The scattering parameter of the finite-range potential (1 − r)²/r in four dimensions, ℓ = 0, bounded by its Born series

In the continuum in four dimensions, H = −∇² + g v(r) (ħ = 1, mass ½), with v(r) = (1 − r)²/r for r < 1 and v = 0 beyond. At zero energy and ℓ = 0 the radial function R approaches 1 − a/r². How tightly do N Born terms confine a at g = −11.8 and g = 40, and what changes with ℓ = 1?

Bounds are rounded outwards (lower ones down, upper ones up), as is the limit on the eigenvalues x, but coefficients in formulas go to the nearest. Percentages, except shares of μ, come from the printed numbers.

Expand R = Σ(−g)ⁿfₙ from the free solution f₀ = 1. Later orders are bounded and solve −fₙ₊₁″ − 3fₙ₊₁′/r = v fₙ with fₙ₊₁′(1) = −2fₙ₊₁(1). Then a = m₀g − m₁g² + m₂g³ − …, with mₙ = fₙ₊₁(1).

v f₀ = 1/r − 2 + r
f₁ = 1/6 − r/3 + r²/4 − r³/15
m₀ = 1/60 ≈ 0.01666667
v f₁ = 1/(6r) − 2/3 + 13r/12 − 9r²/10 + 23r³/60 − r⁴/15
f₂ = 7/400 − r/18 + r²/12 − 13r³/180 + 3r⁴/80 − 23r⁵/2100 + r⁶/720
m₁ = 1/1008 ≈ 0.0009920635
v f₂ = 7/(400r) − 163/1800 + 763r/3600 − 53r²/180 + 191r³/720 − 1993r⁴/12600 + 383r⁵/6300 − 173r⁶/12600 + r⁷/720
f₃ = 19529/12700800 − 7r/1200 + 163r²/14400 − 763r³/54000 + 53r⁴/4320 − 191r⁵/25200 + 1993r⁶/604800 − 383r⁷/396900 + 173r⁸/1008000 − r⁹/71280
m₂ = 7103/99792000 ≈ 0.00007117805
m₃ = 8363/1556755200, m₄ ≈ 4.121258×10⁻⁷, m₅ ≈ 3.179678×10⁻⁸, m₆ ≈ 2.458244×10⁻⁹

These are moments of a positive measure μ on the eigenvalues x of the Birman–Schwinger kernel K = √v (−∇²)⁻¹ √v, and a = ∫ g dμ/(1 + gx). Here Tr K = 1/6 ≈ 0.16667 and Tr K³ = 139/282240 ≈ 0.00049249, which exceeds each x³, so 0 < x < 1/12.6. For g > −12.6, Jensen's inequality for dμ shows that (g/60)/(1 + 5g/84) is below a for repulsion and above it for attraction. For x dμ it gives a ≤ g/60 − (g²/1008)/(1 + 7103g/99000). For (1 − 12.6x)dμ, whose mean is (m₁ − 12.6m₂)/(m₀ − 12.6m₁) = 5279/231000, it gives a ≥ (1375g/234978)/(1 + 5279g/231000) + (8471g/783260)/(1 + 5g/63). With m₀m₂ − m₁² = 8471/41912640000, m₀m₃ − m₁m₂ ≈ 1.8921×10⁻⁸ and m₁m₃ − m₂² ≈ 2.6312×10⁻¹⁰, the two-point Gauss rule sharpens the first formula to (g/60 + 0.000568250g²)/(1 + 0.0936188g + 0.00130186g²). Decimals are shown rounded, while these formulas, the Born sums and the bounds use unrounded ones. The tables use such rules for N moments, fixing nodes at the ends of the range as needed (Radau, Lobatto), and gaps are relative to a as found by direct integration.

At g = −11.8 the sector has no bound state, since 11.8 < 12.6:
N | Born sum | lower | upper | gap
1 | −0.1967 | −3.10 | −0.19 | 178%
2 | −0.3348 | −2.38 | −0.66 | 105%
3 | −0.4517 | −2.11 | −1.09 | 62%
4 | −0.5559 | −2.03 | −1.53 | 31%
5 | −0.6502 | −1.92 | −1.622 | 18%
6 | −0.7360 | −1.77 | −1.6381 | 8.0%
7 | −0.8143 | −1.653 | −1.639199 | 0.84%
Direct integration (uncertified) gives −1.639297, so the four-term sum misses by 66% and the Gauss rule by 6.7%.

At g = 40 the series diverges, its radius being below m₀/m₁ ≈ 16.80:
N | Born sum | lower | upper | gap
1 | 0.6667 | 0.159 | 0.667 | 218%
2 | −0.9206 | 0.197 | 0.287 | 39%
3 | 3.635 | 0.2259 | 0.257 | 13%
4 | −10.12 | 0.2308 | 0.2395 | 3.7%
5 | 32.08 | 0.2320 | 0.23434 | 1.0%
6 | −98.16 | 0.233370 | 0.23400 | 0.27%
7 | 304.6 | 0.233401 | 0.233482 | 0.035%
Direct integration (uncertified) gives 0.233463, so the upper bound has 69% of the slack at N = 4.

With ℓ = 1, R approaches r − a/r³, R/r = Σ(−g)ⁿfₙ, f₀ = 1 and −fₙ₊₁″ − 5fₙ₊₁′/r = v fₙ with fₙ₊₁′(1) = −4fₙ₊₁(1):
v f₀ = 1/r − 2 + r
f₁ = 1/12 − r/5 + r²/6 − r³/21
m₀ = 1/420 ≈ 0.002380952
v f₁ = 1/(12r) − 11/30 + 13r/20 − 61r²/105 + 11r³/42 − r⁴/21
f₂ = 1/252 − r/60 + 11r²/360 − 13r³/420 + 61r⁴/3360 − 11r⁵/1890 + r⁶/1260
m₁ = 1/30240 ≈ 0.00003306878
v f₂ = 1/(252r) − 31/1260 + 19r/280 − 137r²/1260 + 223r³/2016 − 221r⁴/3024 + 185r⁵/6048 − r⁶/135 + r⁷/1260
f₃ = 367/2540160 − r/1260 + 31r²/15120 − 19r³/5880 + 137r⁴/40320 − 223r⁵/90720 + 221r⁶/181440 − 185r⁷/465696 + r⁸/12960 − r⁹/147420
m₂ = 1/1513512 ≈ 6.607149×10⁻⁷
m₃ = 2297/152562009600
Now Tr K = 1/12 ≈ 0.083333 and Tr K² = 1/1008 ≈ 0.00099206, so 0 < x < 1/31. For g > −31, 0.00190367g/(1 + 381g/41041) + 0.000477284g/(1 + g/31) ≤ a ≤ g/420 − (g²/30240)/(1 + 20g/1001). At g = −11.8 that is −0.03432 ≤ a ≤ −0.034120, around the integrated −0.0341949, a gap of 0.58% instead of 62%. The Gauss rule (g/420 + 0.0000364305g²)/(1 + 897g/30730 + 0.000127912g²) gives a ≤ −0.0341900. Numerically, the largest x is 1/39.25 instead of 1/12.92, and its share of μ 34% instead of 69%.